Four electrons on a sphere around a monopole

Four electrons move on a continuous sphere of radius R = 3 bohr, pierced evenly by two flux quanta (all Landau levels, no Zeeman term). In units of R and ħ²/mR², and with kinetic momenta π, H = Σ½πᵢ² + ΣV over six pairs, with V = 3/r along the chord r. E is the lowest level with S = 0, L = 2.

Bounds are rounded outwards (lower ones down, upper ones up); a tiny safety margin can shift even round values. Gaps come from the printed numbers.

Shells l = 1, 2, 3, 4, … have energies 0.5, 2.5, 5.5, 9.5, … This symmetry first occurs in the configuration (1)⁴, and has 1, 2, 6, 2, 4, 8, 2, … multiplets at kinetic energies 2, 4, 6, 7, 8, 9, 10, … So r ≤ 2 gives E ≥ 2 + 6 × 1.5 = 11.

In Legendre polynomials 1/r = ΣPₖ and r = 4/3 − (4/5)P₁ − (4/21)P₂ − (4/45)P₃ − … By exchange symmetry and angular momentum J, that state and the first of some other symmetries have these numbers of pairs.
pair | J | ⟨1/r⟩ = ⟨P₀⟩ + ⟨P₁⟩ + … | ⟨r⟩ | S = 0, L = 2 | S = 1, L = 1 | S = 0, L = 0 | S = 2, L = 2
(1)², antisymmetric | 1 | 1 − 1/4 − 1/20 = 7/10 | 54/35 | 3 | 4 | 3 | 3
(1)², symmetric | 0 | 1 − 1/2 + 1/10 = 3/5 | 12/7 | 1/3 | 1/3 | 4/3 | 0
(1)², symmetric | 2 | 1 + 1/4 + 1/100 = 63/50 | 198/175 | 8/3 | 5/3 | 5/3 | 0
(1)(2), antisymmetric | 1 | 1 − 3/10 + 1/10 − 3/35 = 5/7 | 164/105 | 0 | 0 | 0 | 3/5
(1)(2), antisymmetric | 2 | 1 + 1/15 − 1/5 − 1/35 = 88/105 | 416/315 | 0 | 0 | 0 | 1
(1)(2), antisymmetric | 3 | 1 − 2/15 − 4/35 − 1/245 = 110/147 | 3224/2205 | 0 | 0 | 0 | 7/5
For S = 0, L = 2, first order is 2 + 3 × (2.1000 + 0.2000 + 3.3600), so E ≤ 18.981. Bazley's V ≥ Π(ΠV⁻¹Π)⁻¹Π, with Π projecting on this configuration, puts 1/⟨r⟩ for ⟨1/r⟩, giving 2 + 3 × (1.9444 + 0.1944 + 2.3569) ≈ 15.487, but the untouched levels start at 4, so only that much is proved.

Projecting V + c on all products under a kinetic cut leaves the others above cut − 6c. For example 1/(V + 1.1) ≈ 0.289 − 0.129P₁ − 0.0509P₂ − 0.0266P₃ − … Against Rayleigh–Ritz there, relative to the Coulomb shift 14.4:
cut | multiplets | c | lower | upper | gap | time
6 | 3 | 0 | 6.000 | 17.695 | 81% | 20 ms
9 | 15 | 0 | 9.000 | 16.713 | 54% | 60 ms
13 | 44 | 0 | 13.000 | 16.445 | 24% | 0.16 s
17 | 98 | 0.1 | 16.237 | 16.377 | 0.97% | 0.44 s
23 | 212 | 1.1 | 16.264 | 16.358 | 0.65% | 1.6 s
At the last cut c = 0 would give 16.255. Altogether 16.264 ≤ E ≤ 16.358. In the trial state's main configurations, the projected (and trial) state has weight 0.662 (0.623) in (1)⁴, 0.216 (0.228) in (1)³(2), 0.071 (0.084) in (1)²(2)², 0.017 (0.020) in (1)³(3) and 0.013 (0.017) in (1)²(2)(3), and its pairs average P₁ ≈ −0.196 (−0.200), P₂ ≈ −0.068 (−0.076) and P₃ ≈ −0.001 (−0.003).

The same method encloses those other symmetries' lowest levels.
symmetry | first in | first order | lowest level | against E
S = 1, L = 1 | (1)⁴ | 2 + 3 × (2.8000 + 0.2000 + 2.1000) ≈ 17.300 | [15.567, 15.662] | 0.602 to 0.791 below
S = 0, L = 0 | (1)⁴ | 2 + 3 × (2.1000 + 0.8000 + 2.1000) ≈ 17.000 | [15.391, 15.469] | 0.795 to 0.967 below
S = 2, L = 2 | (1)³(2) | 4 + 3 × (2.1000 + 0.4286 + 0.8381 + 1.0476) ≈ 17.243 | [16.853, 16.879] | 0.495 to 0.615 above